Ground state of a quantum graph with two independent loops and five Dirichlet ends

The wires are AB, AC, AD, DE, EF, FG, FL, GH, GI, IJ, IK, IL, JK, DO, EO, JO, KO, LO of length 1. On each, the Hamiltonian is −d²/dx². At an end marked O, ψ = 0. At the vertices A to L, ψ is continuous and its outgoing slopes add up to zero. Bound the lowest level λ₁.

Bounds are rounded outwards (lower ones down, upper ones up), and the tabulated energies are rounded up. Gaps come from the printed bounds.

The total length is 18, and cutting AB, AC, AD or GH would isolate a part from O, so rearrangement onto an interval with one free end gives λ₁ ≥ π²/1296 ≥ 0.00761.

The torsion function w solves −w″ = 1. Its vertex values, named after the vertices, obey Σ(own − neighbour's)/ℓ = Σℓ/2, summed over a vertex's wires, of lengths ℓ:

6A − 2B − 2C − 2D = 3
−2A + 2B = 1
−2A + 2C = 1
−2A + 6D − 2E = 3
−2D + 6E − 2F = 3
−2E + 6F − 2G − 2L = 3
−2F + 6G − 2H − 2I = 3
−2G + 2H = 1
−G + 4I − J − K − L = 2
−2I + 6J − 2K = 3
−2I − 2J + 6K = 3
−2F − 2I + 6L = 3

So (A, B, C, D, E, F, G, H, I, J, K, L) = (571, 618, 618, 336, 296, 411, 487, 534, 375, 258, 258, 309)/94.

wire | ℓ | w, with x from the first end | maximum | ∫w | ∫w²
AB | 1 | 571/94 + x − x²/2 | 309/47 at B | 6.408 | 41.08
AC | 1 | 571/94 + x − x²/2 | 309/47 at C | 6.408 | 41.08
AD | 1 | 571/94 − 2x − x²/2 | 6.074 at A | 4.908 | 24.61
DE | 1 | 168/47 + 7x/94 − x²/2 | 3.577 at x = 7/94 | 3.445 | 11.88
EF | 1 | 148/47 + 81x/47 − x²/2 | 4.372 at F | 3.844 | 14.90
FG | 1 | 411/94 + 123x/94 − x²/2 | 5.181 at G | 4.860 | 23.67
FL | 1 | 411/94 − 55x/94 − x²/2 | 4.372 at F | 3.913 | 15.41
GH | 1 | 487/94 + x − x²/2 | 267/47 at H | 5.514 | 30.43
GI | 1 | 487/94 − 65x/94 − x²/2 | 5.181 at G | 4.668 | 21.91
IJ | 1 | 375/94 − 35x/47 − x²/2 | 3.989 at I | 3.450 | 12.04
IK | 1 | 375/94 − 35x/47 − x²/2 | 3.989 at I | 3.450 | 12.04
IL | 1 | 375/94 − 19x/94 − x²/2 | 3.989 at I | 3.722 | 13.89
JK | 1 | 129/47 + x/2 − x²/2 | 2.870 at x = 1/2 | 2.828 | 8.00
DO | 1 | 168/47 − 289x/94 − x²/2 | 168/47 at D | 1.871 | 4.57
EO | 1 | 148/47 − 249x/94 − x²/2 | 148/47 at E | 1.658 | 3.58
JO | 1 | 129/47 − 211x/94 − x²/2 | 129/47 at J | 1.456 | 2.75
KO | 1 | 129/47 − 211x/94 − x²/2 | 129/47 at K | 1.456 | 2.75
LO | 1 | 309/94 − 131x/47 − x²/2 | 3.287 at L | 1.727 | 3.88

For a positive function, the least value of −w″/w is a lower bound (Barta), so λ₁ ≥ 1/max w ≥ 0.1521. As a trial state, w gives λ₁ ≤ ∫w/∫w² ≈ 65.59/288.5, at most 0.2274.

Grounding one more vertex (ψ = 0 there) gives a lowest level of at most λ₂. The new torsion function peaks at 181/34 for A, 5.441 for B, 5.441 for C, 5.136 for D, 5 for E, 57/10 for F, 6.051 for G, 6.295 for H, 6.198 for I, 6.433 for J, 6.433 for K and 6.180 for L. With E grounded it has A = 9/2, B = 5, C = 5, D = 2, F = 8/3, G = 4, H = 9/2, I = 10/3, J = 29/12, K = 29/12, L = 5/2 and peaks at B and at C, so Barta gives λ₂ ≥ 0.200.

The energy of w is 65.59/288.5 ≈ 0.22735, and its variance is 18/288.5 − 0.22735² ≈ 0.0107. Temple's inequality needs λ₂ above that energy, so 0.2 is of no use with w. Each further step solves −v″ = w and replaces w by v. The table gives its energy and variance, and Temple's bound both with λ₂ ≥ 0.2 and with λ₂ ≥ 0.293, which an exact count of levels proves.

step | upper | variance | lower, with 0.2 | with 0.293 | smaller gap/upper | time so far
1 | 0.2274 | 0.0107 | no bound | 0.0642 | 72% | <1 ms
2 | 0.2148 | 0.000921 | no bound | 0.2030 | 5.5% | 3 ms
3 | 0.2098 | 0.00044 | no bound | 0.2045 | 2.5% | 6 ms
4 | 0.2072 | 0.000225 | no bound | 0.2045 | 1.3% | 9 ms

With the bound on λ₂ at 1.41 times the last energy, this converges slowly. On a wire of length ℓ, a solution of energy k² is fixed by its end values, which allows an exact count. The number of levels below k² is Σ⌊kℓ/π⌋ plus the number of negative Gaussian pivots of the vertex matrix with diagonal Σ cot kℓ and off-diagonals −1/sin kℓ.

Here every kℓ is below π, so only the pivots count.

k | pivots, A to L | count
0.4523 | 6.17, 1.21, 0.616, 1.35, 2.31, 3.91, 4.83, 0.975, 5.95, 5.29, 3.40, 0.0020 | 0
0.4524 | 6.17, 1.21, 0.615, 1.35, 2.30, 3.90, 4.83, 0.974, 5.94, 5.29, 3.39, −0.021 | 1

The count alone gives 0.204575 ≤ λ₁ ≤ 0.204666.